Ground state of a quantum tree with six Dirichlet ends

The wires are AB, AC, BD, CE, DG, EF, EH, GI, GJ, AO, BO, CO, DO, FO, FO of length 1. On each, the Hamiltonian is −d²/dx². At an end marked O, ψ = 0. At the vertices A to J, ψ is continuous and its outgoing slopes add up to zero. Bound the lowest level λ₁.

Bounds are rounded outwards (lower ones down, upper ones up), and the tabulated energies are rounded up. Gaps come from the printed bounds.

The total length is 15, and cutting DG, EH, GI or GJ would isolate a part from O, so rearrangement onto an interval with one free end gives λ₁ ≥ π²/900 ≥ 0.0109.

The torsion function w solves −w″ = 1. Its vertex values, named after the vertices, obey Σ(own − neighbour's)/ℓ = Σℓ/2, summed over a vertex's wires, of lengths ℓ:

6A − 2B − 2C = 3
−2A + 6B − 2D = 3
−2A + 6C − 2E = 3
−2B + 6D − 2G = 3
−2C + 6E − 2F − 2H = 3
−2E + 6F = 3
−2D + 6G − 2I − 2J = 3
−2E + 2H = 1
−2G + 2I = 1
−2G + 2J = 1

So (A, B, C, D, E, F, G, H, I, J) = (498, 566, 535, 807, 714, 369, 1462, 845, 1593, 1593)/262.

wire | ℓ | w, with x from the first end | maximum | ∫w | ∫w²
AB | 1 | 249/131 + 199x/262 − x²/2 | 2.189 at x = 199/262 | 2.114 | 4.48
AC | 1 | 249/131 + 84x/131 − x²/2 | 2.106 at x = 84/131 | 2.055 | 4.22
BD | 1 | 283/131 + 186x/131 − x²/2 | 3.080 at D | 2.704 | 7.38
CE | 1 | 535/262 + 155x/131 − x²/2 | 2.725 at E | 2.467 | 6.13
DG | 1 | 807/262 + 3x − x²/2 | 5.580 at G | 4.413 | 20.00
EF | 1 | 357/131 − 107x/131 − x²/2 | 2.725 at E | 2.150 | 4.77
EH | 1 | 357/131 + x − x²/2 | 3.225 at H | 3.059 | 9.38
GI | 1 | 731/131 + x − x²/2 | 6.080 at I | 5.913 | 34.99
GJ | 1 | 731/131 + x − x²/2 | 6.080 at J | 5.913 | 34.99
AO | 1 | 249/131 − 367x/262 − x²/2 | 1.901 at A | 1.034 | 1.37
BO | 1 | 283/131 − 435x/262 − x²/2 | 2.160 at B | 1.163 | 1.74
CO | 1 | 535/262 − 202x/131 − x²/2 | 2.042 at C | 1.104 | 1.57
DO | 1 | 807/262 − 338x/131 − x²/2 | 3.080 at D | 1.623 | 3.43
FO | 1 | 369/262 − 119x/131 − x²/2 | 1.408 at F | 0.788 | 0.79
FO | 1 | 369/262 − 119x/131 − x²/2 | 1.408 at F | 0.788 | 0.79

For a positive function, the least value of −w″/w is a lower bound (Barta), so λ₁ ≥ 1/max w ≥ 0.1644. As a trial state, w gives λ₁ ≤ ∫w/∫w² ≈ 37.29/136.0, at most 0.2742.

Grounding one more vertex (ψ = 0 there) gives a lowest level of at most λ₂. The new torsion function peaks at 57/10 for A, 5 for B, 77/13 for C, 28/9 for D, 6 for E, 6.055 for F, 3.146 for G, 6.039 for H, 3.172 for I and 3.172 for J. With D grounded it has A = 13/9, B = 53/54, C = 50/27, E = 47/18, F = 37/27, G = 5/2, H = 28/9, I = 3, J = 3 and peaks at H, so Barta gives λ₂ ≥ 0.321.

With more digits, the energy of w is 37.2882/136.022 ≈ 0.27413, and its variance is 15/136.022 − 0.27413² ≈ 0.03513. Temple's bound is 0.27413 − 0.03513/(0.321 − 0.27413), which leaves nothing. Each further step solves −v″ = w and replaces w by v. The table gives its energy and variance, and Temple's bound both with λ₂ ≥ 0.321 and with λ₂ ≥ 0.482, which an exact count of levels proves.

step | upper | variance | lower, with 0.321 | with 0.482 | smaller gap/upper | time so far
1 | 0.2742 | 0.03513 | no bound | 0.1051 | 62% | <1 ms
2 | 0.2262 | 0.00324 | 0.1920 | 0.2135 | 5.6% | 2 ms
3 | 0.2170 | 0.000615 | 0.2110 | 0.2146 | 1.1% | 4 ms
4 | 0.21516 | 0.000121 | 0.21401 | 0.21470 | 0.21% | 6 ms

With the bound on λ₂ at 2.24 times the last energy, this converges slowly. On a wire of length ℓ, a solution of energy k² is fixed by its end values, which allows an exact count. The number of levels below k² is Σ⌊kℓ/π⌋ plus the number of negative Gaussian pivots of the vertex matrix with diagonal Σ cot kℓ and off-diagonals −1/sin kℓ.

Here every kℓ is below π, so only the pivots count.

k | pivots, A to J | count
0.4633 | 6.01, 5.17, 5.04, 5.01, 5.01, 5.01, 5.00, 0.801, 1.00, 0.00031 | 0
0.4634 | 6.00, 5.17, 5.04, 5.01, 5.00, 5.00, 5.00, 0.801, 1.00, −0.00019 | 1

The count alone gives 0.214646 ≤ λ₁ ≤ 0.214740. The iteration's best lower bound is sharper, so in all 0.21470 ≤ λ₁ ≤ 0.214740.